Two electrons and a repulsive charge in a hard sphere of radius 2

In atomic units two electrons have H = −½∇₁² − ½∇₂² + 1/r₁ + 1/r₂ + 1/r₁₂, in the continuum ball r < 2, with ψ = 0 at its wall. Enclose E, the lowest ³S level.

Bounds are rounded outwards (lower ones, floors and orbital energies down, and upper ones and Ritz values up). Gaps and differences come from the printed numbers.

Inside the ball 1/r₁₂ ≥ 0.25, which leaves independent electrons. Their orbitals, bounded by local energies and named as in hydrogen, put floors under the first levels. The last column is an estimate from above, from the largest basis below.
level | orbitals | their energies | floor | Ritz value
1 | 1s 2s | 2.363, 6.433 | 9.046 | 9.509
2 | 2p 3p | 3.430, 8.619 | 12.299 | 12.823
3 | 1s 3s | 2.363, 12.822 | 15.435 | 15.965
4 | 3d 4d | 4.961, 11.351 | 16.562 | 17.081
Given a floor ρ under level 2, Temple's inequality is E ≥ ⟨H⟩ − variance/(ρ − ⟨H⟩) for ⟨H⟩ < ρ. Lehmann's method optimizes it, and can use any later floor that exceeds the previous level's Ritz value, as at levels 2, 3 and 4.

Let x₁, x₂ and x₁₂ be the distances in units of the radius. Trial functions are (1 − x₁)(1 − x₂) times a polynomial Q in them.
Q = x₁ − x₂ has, in the unit ball, ⟨−½∇₁²⟩ = 13, ⟨1/x₁⟩ = 3 and ⟨1/x₁₂⟩ = 49/33. In H these count 0.5, 1 and 0.5 times, for both electrons. So ⟨H⟩ ≈ 6.5000 + 3.0000 + 0.7424, and E ≤ 10.243. With variance 24.86, Temple subtracts 24.86/2.057: E ≥ −1.9, which is weaker than level 1's floor.
Q = (x₁² − x₂²) has ⟨−½∇₁²⟩ = 301/22, ⟨1/x₁⟩ = 28/11 and ⟨1/x₁₂⟩ = 4333/3146. So ⟨H⟩ ≈ 6.8409 + 2.5455 + 0.6887, and E ≤ 10.076. With variance 20.563, Temple subtracts 20.563/2.2239: E ≥ 0.82, which is weaker than level 1's floor.
Q = −5(x₁ − x₂) + 18(x₁² − x₂²) + 2(x₁x₁₂ − x₂x₁₂) − 14(x₁³ − x₂³) + 10(x₁²x₂ − x₁x₂²) has ⟨−½∇₁²⟩ ≈ 12.7028, ⟨1/x₁⟩ = 195147/78037 and ⟨1/x₁₂⟩ = 107943/78037. So ⟨H⟩ ≈ 6.3514 + 2.5007 + 0.6916, and E ≤ 9.544. With variance 2.033, Temple subtracts 2.033/2.755: E ≥ 8.805, which is weaker than level 1's floor.

All Q up to a given degree, with gaps relative to ⟨1/r₁₂⟩ ≈ 0.695:
degree | functions | level whose floor is used | Lehmann lower | Ritz upper | relative gap | seconds, given the integrals
1 | 1 | 2 | −2 | 10.25 | 18 | 0.006
2 | 3 | 2 | 4.1 | 10.02 | 8.5 | 0.008
3 | 7 | 2 | 9.22 | 9.538 | 0.46 | 0.009
4 | 13 | 3 | 9.449 | 9.5180 | 0.099 | 0.01
5 | 22 | 3 | 9.5049 | 9.50856 | 0.0053 | 0.01
7 | 50 | 4 | 9.508087 | 9.5081289 | 6.0e-5 | 0.02
9 | 95 | 4 | 9.50812594 | 9.508126157 | 3.1e-7 | 0.02
11 | 161 | 3 | 9.5081261464 | 9.5081261481 | 2.4e-9 | 0.04
The first of these printed bounds to beat the floor 9.046 is at degree 3.

At degree 5, keeping only some powers of x₁₂, with the best Ritz value standing for E:
powers | functions | Lehmann | Ritz | E − Lehmann | Ritz − E
0 only | 9 | 9.488 | 9.523 | 0.020 | 0.015
0, 2, 4 | 14 | 9.5025 | 9.5095 | 0.0056 | 0.0014
0, 1 | 15 | 9.5049 | 9.50860 | 0.0032 | 4.7e-4

The best function's kinetic energy is 6.335, and the central charge contributes 2.478 (uncertified). As the radius varies:
radius | lower | upper
1.2 | 22.81684 | 22.81685
1.6 | 13.85540 | 13.85541
2 | 9.50812 | 9.50813
2.4 | 7.03948 | 7.03949